An exciton in a polarizable monolayer

The Rytova–Keldysh attraction with screening length r₀ = 1 is v = ∫₀^∞ e^(−t) dt/√(r² + t²). In excitonic units the relative motion in the continuum plane has H = −½∇² + V, with V = −v. Enclose E, the second level with angular momentum m = 0.

Bounds are rounded outwards (lower ones down, upper ones up), and coefficients so as to lower each tangent and raise the parabola. Gaps and percentages come from the printed numbers.

Near 0, v ≈ ln(1.123/r) + r, and far out v ≈ 1/r − 1/r³. Since V ≥ −1/r, the Coulomb level with one node, n = 3/2, gives E ≥ −1²/(2·1.5²) = −2/9. V is convex in 1/r, so it lies above its tangent at r = 2.7, −0.041 − 0.809/r. Hence E ≥ −0.041 − 0.809²/(2·1.5²) ≥ −0.1865. V is concave in r², so it lies below the parabola −0.1552 + 0.0005663r² that touches at r = 9.5. Its frequency is ω = √0.0011326, so E ≤ −0.1552 + 3ω ≤ −0.0542.

Some values, each from the unrounded v:
r | r·v | V | tangent | parabola
0.2 | 0.379 | −1.90 | −4.09 | −0.155
0.6 | 0.637 | −1.06 | −1.39 | −0.155
1 | 0.755 | −0.755 | −0.850 | −0.155
3 | 0.930 | −0.310 | −0.311 | −0.150
4 | 0.955 | −0.239 | −0.243 | −0.146
6 | 0.977 | −0.163 | −0.176 | −0.135
8 | 0.986 | −0.123 | −0.142 | −0.119
10 | 0.991 | −0.0991 | −0.122 | −0.0986
30 | 0.999 | −0.0333 | −0.0680 | 0.354

Temple's E ≥ ⟨H⟩ − variance/(ρ − ⟨H⟩) needs a floor ρ under all but two levels of m = 0. The tangent at r = 6.7, with n = 5/2, gives −0.0051 − 0.9472²/(2·2.5²) ≥ −0.0769. That is used as ρ.

Lehmann's and Ritz's bounds from (1 + αr)exp(−αr), with a geometric sequence of α chosen afresh in each row. The moments (uncertified) are Ritz's, and the variance is that of the mixture with the highest Temple bound. Gaps are relative to the binding at the best upper bound.
functions | first α | ratio | ⟨r⟩ | ⟨v⟩ | variance | lower | upper | gap/binding | seconds, given the α
2 | 0.33 | 3 | 6.32 | 0.210 | 0.0012 | −0.154 | −0.131 | 0.17 | 0.05
3 | 0.33 | 3 | 6.30 | 0.213 | 4.3e-4 | −0.1393 | −0.1314 | 0.059 | 0.02
4 | 0.4 | 2 | 5.88 | 0.225 | 2.3e-4 | −0.1368 | −0.1328 | 0.030 | 0.03
6 | 0.4 | 2 | 5.85 | 0.226 | 4.8e-5 | −0.13367 | −0.13290 | 0.0058 | 0.03
9 | 0.1 | 2 | 5.64 | 0.231 | 8.2e-6 | −0.13335 | −0.13320 | 0.0011 | 0.05
13 | 0.3 | 1.5 | 5.61 | 0.232 | 1.2e-6 | −0.133262 | −0.133241 | 1.6e-4 | 0.06
18 | 0.2 | 1.5 | 5.61 | 0.232 | 7.8e-8 | −0.1332431 | −0.1332417 | 1.1e-5 | 0.09

So −0.1332431 ≤ E ≤ −0.1332417. Half of the variance comes from r < 0.11 with two functions, and from r < 0.61 with 18. Relative to the binding energy, the earlier lower bounds fall short of the best upper one by 67% (Coulomb) and 40% (tangent). With reduced mass 0.2 and mean permittivity 4.5, the units are 1.19 nm and 269 meV, and the binding is about 35.8 meV.

Varying r₀:
r₀ | tangent | parabola | lower | upper
0.35 | −0.2139 | −0.0553 | −0.16580 | −0.16575
0.7 | −0.1988 | −0.0548 | −0.14512 | −0.14509
1 | −0.1865 | −0.0542 | −0.13325 | −0.13324
1.4 | −0.1721 | −0.0533 | −0.12151 | −0.12149
2.8 | −0.1373 | −0.0495 | −0.09658 | −0.09655